Bounds on the spin states of a ligand-bridged chain of ions of spin 1/2, 1 and 1/2

The cluster has six orbitals and eight electrons, with model parameters in eV:
- ions A and C: orbital d₁ at ε = −1; U = 6
- ligands L and M: orbital p at ε = −3; U = 3
- ion B: orbitals d₁ and d₂ at ε = −5; U = 6, J = 1
Each atom has Σ εᵢnᵢ + U Σ nᵢ↑nᵢ↓, plus Kanamori's (U − 5J/2)nᵢnⱼ − 2J Sᵢ·Sⱼ + J(c†ᵢ↑c†ᵢ↓cⱼ↓cⱼ↑ + h.c.) for each pair of its orbitals. The hopping −t Σσ (c†ᵢσ cⱼσ + h.c.) has t = 1 for A(d₁)–L(p), B(d₁)–L(p), B(d₁)–M(p) and C(d₁)–M(p).

E(S) is this finite model's lowest energy with total spin S, measured from −15 eV, the rounded minimum without hopping. Which spin is lowest, and how much of the Hilbert space does a proof need?

Bounds are rounded outwards (lower ones down, upper ones up, after a tiny safety margin that can shift even round values). Unless stated otherwise, differences and percentages come from the printed numbers.

Write n(s) for an atom with n electrons and spin s. The atomic multiplets used below are
- A and C: 0(0) at 0; 1(1/2) at −1; 2(0) at 4
- L and M: 0(0) at 0; 1(1/2) at −3; 2(0) at −3
- B: 1(1/2) at −5; 2(1) at −7; 2(0) at −5; 3(1/2) at −2

Sort the states of spin S into classes by the multiplet on each atom, merging classes that differ by a symmetry of the bond pattern. If a state's parts have lengths xₖ, then ⟨H⟩ ≥ Σ fₖxₖ² − 2Σ τₖₗxₖxₗ, where fₖ is class k's atomic energy and τₖₗ, for l < k, is the norm of the hopping between two classes. So this comparison matrix's lowest eigenvalue bounds E(S) from below. H also conserves the parity of the electron count in each of {A(d₁), L(p), B(d₁), M(p), C(d₁)} and B(d₂), so each parity sector can have its own matrix, and E(S) is at least the least of their bounds. Numerically a lowest state lies in (odd, odd) for S = 0, 1 and 2. There the matrix has 20 classes for S = 0, 20 classes for S = 1 and six classes for S = 2, of which the table lists the main ones.

class | A L B M C | f | τ to earlier rows, S = 0 | τ to earlier rows, S = 1 | τ to earlier rows, S = 2 | x² at the bound, S = 0 | true weight
1 | 1(1/2) 2(0) 2(1) 2(0) 1(1/2) | 0 | – | – | – | 0.800 | 0.854
2 | 1(1/2) 2(0) 2(0) 2(0) 1(1/2) | 2 | – | – | no such state | 0.029 | <10⁻⁵
3 | 1(1/2) 2(0) 3(1/2) 1(1/2) 1(1/2) | 5 | 1.41 to 1, 1.41 to 2 | 1.41 to 1, 1.41 to 2 | 1.41 to 1 | 0.087 | 0.065
4 | 2(0) 1(1/2) 2(1) 2(0) 1(1/2) | 5 | 1.41 to 1 | 1.41 to 1 | 1.41 to 1 | 0.066 | 0.070
5 | 2(0) 2(0) 2(1) 1(1/2) 1(1/2) | 5 | – | – | – | 0.0005 | 0.0002
6 | 1(1/2) 2(0) 3(1/2) 2(0) 0(0) | 6 | 1.41 to 3 | 1.41 to 3 | no such state | 0.004 | 0.002
7 | 2(0) 1(1/2) 2(0) 2(0) 1(1/2) | 7 | 1.41 to 2 | 1.41 to 2 | no such state | 0.002 | 0.00007
8 | 2(0) 2(0) 1(1/2) 2(0) 1(1/2) | 7 | 1.22 to 4, 1.22 to 5, 0.707 to 7 | 1.22 to 4, 1.22 to 5, 0.707 to 7 | no such state | 0.003 | 0.002
9 | 2(0) 2(0) 2(0) 1(1/2) 1(1/2) | 7 | 0.707 to 8 | 0.707 to 8 | no such state | 0.0002 | 0.0001
10 | 2(0) 1(1/2) 2(1) 1(1/2) 2(0) | 10 | 1.41 to 4 | 1.41 to 4 | 1.41 to 4 | 0.001 | 0.001
11 | 2(0) 1(1/2) 3(1/2) 1(1/2) 1(1/2) | 10 | 1.00 to 3, 1.00 to 4, 1.00 to 5, 1.00 to 7, 1.00 to 9 | 1.00 to 3, 1.00 to 4, 1.00 to 5, 1.00 to 7, 1.00 to 9 | 1.00 to 3, 1.00 to 4, 1.00 to 5 | 0.004 | 0.003
12 | 2(0) 1(1/2) 3(1/2) 2(0) 0(0) | 11 | 1.00 to 6, 1.41 to 11 | 1.00 to 6, 1.41 to 11 | no such state | 0.0002 | 0.0001
13 | 2(0) 0(0) 3(1/2) 2(0) 1(1/2) | 13 | 1.41 to 3, 1.22 to 4, 0.707 to 7 | 1.41 to 3, 1.22 to 4, 0.707 to 7 | no such state | 0.003 | 0.002
14 | 2(0) 1(1/2) 3(1/2) 0(0) 2(0) | 18 | 1.73 to 10, 1.41 to 11, 1.00 to 13 | 1.41 to 10, 1.41 to 11, 1.00 to 13 | no such state | 0.0001 | 0.00009
the rest | … | … | … | … | … | 0.0002 | 0.0001

With their entries unrounded, the whole matrices' lowest eigenvalues are at least −0.874, −0.873 and −0.734. Next, keep all states below a cut in f. Alone they give an upper bound. Keeping their coupling to the rest, whose own block is replaced by floors from its comparison matrix, gives a lower bound. For S = 0 the cuts keep 1, 3, 16, 40 and 85 of 105 states. The last row is a verified diagonalization, and the others took 0.5 s in all.

method | E(0) | E(1) | E(2)
classes by charge alone | ≥ −1.181 | ≥ −1.180 | ≥ −0.743
classes by multiplet | ≥ −0.954 | ≥ −0.953 | ≥ −0.743
classes by multiplet and parity | ≥ −0.874 | ≥ −0.873 | ≥ −0.734
cut at 1 eV | [−0.874, 0.001] | [−0.873, 0.001] | [−0.734, 0.001]
cut at 3 eV | [−0.874, 0.001] | [−0.873, 0.001] | [−0.734, 0.001]
cut at 6 eV | [−0.874, −0.701] | [−0.840, −0.701] | [−0.734, −0.701]
cut at 10 eV | [−0.816, −0.725] | [−0.789, −0.717] | [−0.734, −0.701]
cut at 16 eV | [−0.794, −0.791] | [−0.775, −0.773] | [−0.734, −0.733]
all states | [−0.7936, −0.7935] | [−0.7745, −0.7744] | [−0.7340, −0.7339]

For S = 0 the multiplet bound in the sector shown misses the last row's upper end by 0.0805 eV, or 10% of |E(0)|, which measures the gain from hopping. Making the true state's couplings between classes all negative accounts for <0.1% of the unrounded slack; that part is interference around loops of classes. The ground state is a singlet, and the triplet is 19.0 to 19.2 meV higher. Given its upper bound, the rows down to the cut at 10 eV already exclude the other spins shown.

With every hopping scaled, the bound by multiplet and parity and a numerical eigenvector give these brackets.

factor | E(0) | E(1) | E(2) | width/|E(0)|
0.25 | [−0.05034, −0.04997] | [−0.05034, −0.04988] | [−0.04970, −0.04969] | 0.74%
0.5 | [−0.2053, −0.1996] | [−0.2053, −0.1981] | [−0.19527, −0.19526] | 2.9%
1.5 | [−2.059, −1.762] | [−2.059, −1.694] | [−1.52103, −1.52102] | 17%
2 | [−3.668, −3.061] | [−3.672, −2.932] | [−2.47357, −2.47356] | 20%